The saturation field of the ionic Hubbard model on a two-dimensional net with triangles, pentagons and three sites per cell

Spin-½ electrons move on an infinite two-dimensional lattice with sites A, B and C in each cell. Each cell's bonds, with the far end's cell offset in brackets, are of five types:
  α: A–C, C–A(0,1)
  β: B–C, C–B(0,1)
  γ: B–A(1,0)
  δ: A–A(0,1)
  ζ: C–C(0,1)
Coordination numbers are 5 for A, 3 for B, and 6 for C.

  H = −Σ_bonds t T_ij + Σ_sites [U d_i + ε n_i],

with T_ij = Σ_σ (c†_iσ c_jσ + h.c.), n_i = n_i↑ + n_i↓ and d_i = n_i↑ n_i↓. Here t = 1 and U = 4; ε = −1 on A; ε = 1 on B and C. There is n = 1 electron per site. A field adds −ω times the total Sᶻ. What is the least ω = ω_c at which the state with all spins up is a ground state?

Bounds are rounded outwards (lower ones down, upper ones up), and Lanczos's values of Δ up. Percentages come from the printed bounds.

A lower bound on ω_c. The polarized state cannot hop, and is an eigenstate of H with energy 1/3 per site. If one flipped spin changes H by Δ, a dilute gas of them wins for ω < −Δ. Apply S⁻_C, summed over the cells R with phase exp(ik·R) at k = (π, π). Lanczos's recursion from this state has the diagonal elements 0, 4, 4, 4, 4 and squared couplings 16, 22, 1405/88, ≈15.415. Numbers marked ≈ are rounded from exact fractions, which the later steps use. Two vectors give Δ = 2 − √(4 + 16) ≤ −2.4721, and further ones −3.5017, −3.8806 and −4.0304.
A larger basis has every configuration, up to translation, that H reaches in a few steps from a flip within one site. With 97 of them, the lowest Δ is about −3.353 at k = (0, 0), −3.727 at (0, π/2), −3.998 at (0, π), −3.995 at (2π/3, 2π/3), −3.626 at (π, 0), −3.919 at (π, π/2), −4.041 at (π, 5π/6) and −4.015 at (π, π). At k = (π, 5π/6), the best of 144 values scanned, the proved bounds are:
steps | configurations | ω_c is at least
1 | 17 | 3.0758
2 | 49 | 3.8200
3 | 97 | 4.0414
4 | 161 | 4.1282
6 | 337 | 4.1845
9 | 721 | 4.2019
10 | 881 | 4.2034
The flip can also fall apart. A hole at k = (π, 2π/3) changes H by at most −3.2143, and a distant down electron at k = (0, 0) by at most −0.8808, so ω_c ≥ 4.0951, which is no better.

An upper bound. Spread the terms of one cell of H − ωSᶻ − μ Σ n_i over equivalent places in a cluster operator h, or in several (I, II, …). The whole is then a positive sum of symmetric copies of these, so if all spins up is lowest in each, it is an exact ground state. The table has the least ω for which this was proved, with each type of term's total shared equally and with the shares optimized. In equal sharing, each of several clusters counts once for every symmetric copy that it has per cell. Sites are named by position, so B10 is site B of cell (1,0).
row | sites | bonds | equal weights | optimized | excess over 4.2034 | seconds
(a) | A00 C00 A01; C00 B01 C01; B01 A10 A11 | 2α 1δ; 2β 1ζ; 1γ 1δ | 9.971 | 5.832 | 39% | 0.3
(b) | C00 B01 C01; A00 C00 A01; B00 C00 A10 | 2β 1ζ; 2α 1δ; 1β 1γ | 11.492 | 5.832 | 39% | 0.4
(c) | C00 A01 B01 C01; B01 A10 C10 A11 | 2α 2β 1ζ; 2α 1γ 1δ | 9.406 | 5.347 | 27% | 0.3
(d) | C00 B01 C01 A11; A00 C00 A01 C01 | 2β 1γ 1ζ; 3α 1δ 1ζ | 5.965 | 5.252 | 25% | 0.3
(e) | A00 C00 A01 B01 C01; B01 A10 C10 A11 C11 | 3α 2β 1δ 1ζ; 3α 1γ 1δ 1ζ | 6.766 | 5.141 | 22% | 0.7
(f) | C00 A01 B01 C01 A11; C00 B01 C01 A10 A11 | 2α 2β 1γ 1ζ; 2β 1γ 1δ 1ζ | 15.032 | 5.758 | 37% | 0.9
(g) | B01 A10 C10 A11 B11 C11 | 3α 2β 1γ 1δ 1ζ | 5.477 | 5.091 | 21% | 0.6
(h) | A00 C00 A01 B01 C01 A11 | 3α 2β 1γ 1δ 1ζ | 6.281 | 4.996 | 19% | 0.6
(i) | B01 A10 C10 A11 B11 C11 A12 | 4α 2β 1γ 2δ 1ζ | 5.791 | 4.936 | 17% | 2

Row (g), with sites numbered from 1 as listed, has bonds α 23 34 46, β 35 56, γ 14, δ 24, ζ 36. At ω = 5.1 and μ = 1.487, take
  h = −0.457 T_23 − 0.997 T_34 − 0.546 T_46 − 1.008 T_35 − 0.992 T_56 − T_14 − T_24 − T_36 + 0.915 d_2 + 3.085 d_4 + 1.059 d_1 + 2.941 d_5 + 2.54 d_3 + 1.46 d_6 − 0.548 n_2 − 1.939 n_4 − 0.178 n_1 − 0.309 n_5 − 0.278 n_3 − 0.209 n_6 − 1.562 Sᶻ_2 − 3.538 Sᶻ_4 − 2.111 Sᶻ_1 − 2.989 Sᶻ_5 − 2.946 Sᶻ_3 − 2.154 Sᶻ_6.
All spins up has −11.111. With Sᶻ lower by ½, 1, 3/2, … the lowest levels exceed that by about 0.06, 0.004, 0.03, 0.60, 0.95, 2.01, 2.75, 5.14, 7.12, 9.43, 12.73, 15.30. So ω_c ≤ 5.1. The table's 5.091 has a separate certificate, not shown, with less rounded coefficients.

Row (h) has bonds α 12 23 35, β 24 45, γ 46, δ 13, ζ 25. At ω = 5 and μ = 1.533, take
  h = −0.459 T_12 − 0.986 T_23 − 0.555 T_35 − 1.013 T_24 − 0.987 T_45 − T_46 − T_13 − T_25 + 1.065 d_1 + 2.663 d_3 + 0.272 d_6 + 4 d_4 + 2.414 d_2 + 1.586 d_5 − 0.619 n_1 − 1.443 n_3 − 0.471 n_6 − 0.533 n_4 − 0.258 n_2 − 0.275 n_5 − 1.538 Sᶻ_1 − 2.463 Sᶻ_3 − 0.999 Sᶻ_6 − 5 Sᶻ_4 − 2.904 Sᶻ_2 − 2.096 Sᶻ_5.
All spins up has −11.099. The levels exceed that by about 0.001, 0.002, 0.05, 0.10, 0.47, 1.12, 2.01, 3.94, 5.96, 8.38, 11.94, 15.00. So ω_c ≤ 5. The table's 4.996 has a separate certificate.

Row (i) is best, and equal weights reach only 5.477. Result: 4.2034 ≤ ω_c ≤ 4.936. So no larger complex can lie more than 0.7326 per flip below the best of the trial states. The upper bound comes from row (i), by a separate certificate that is not shown.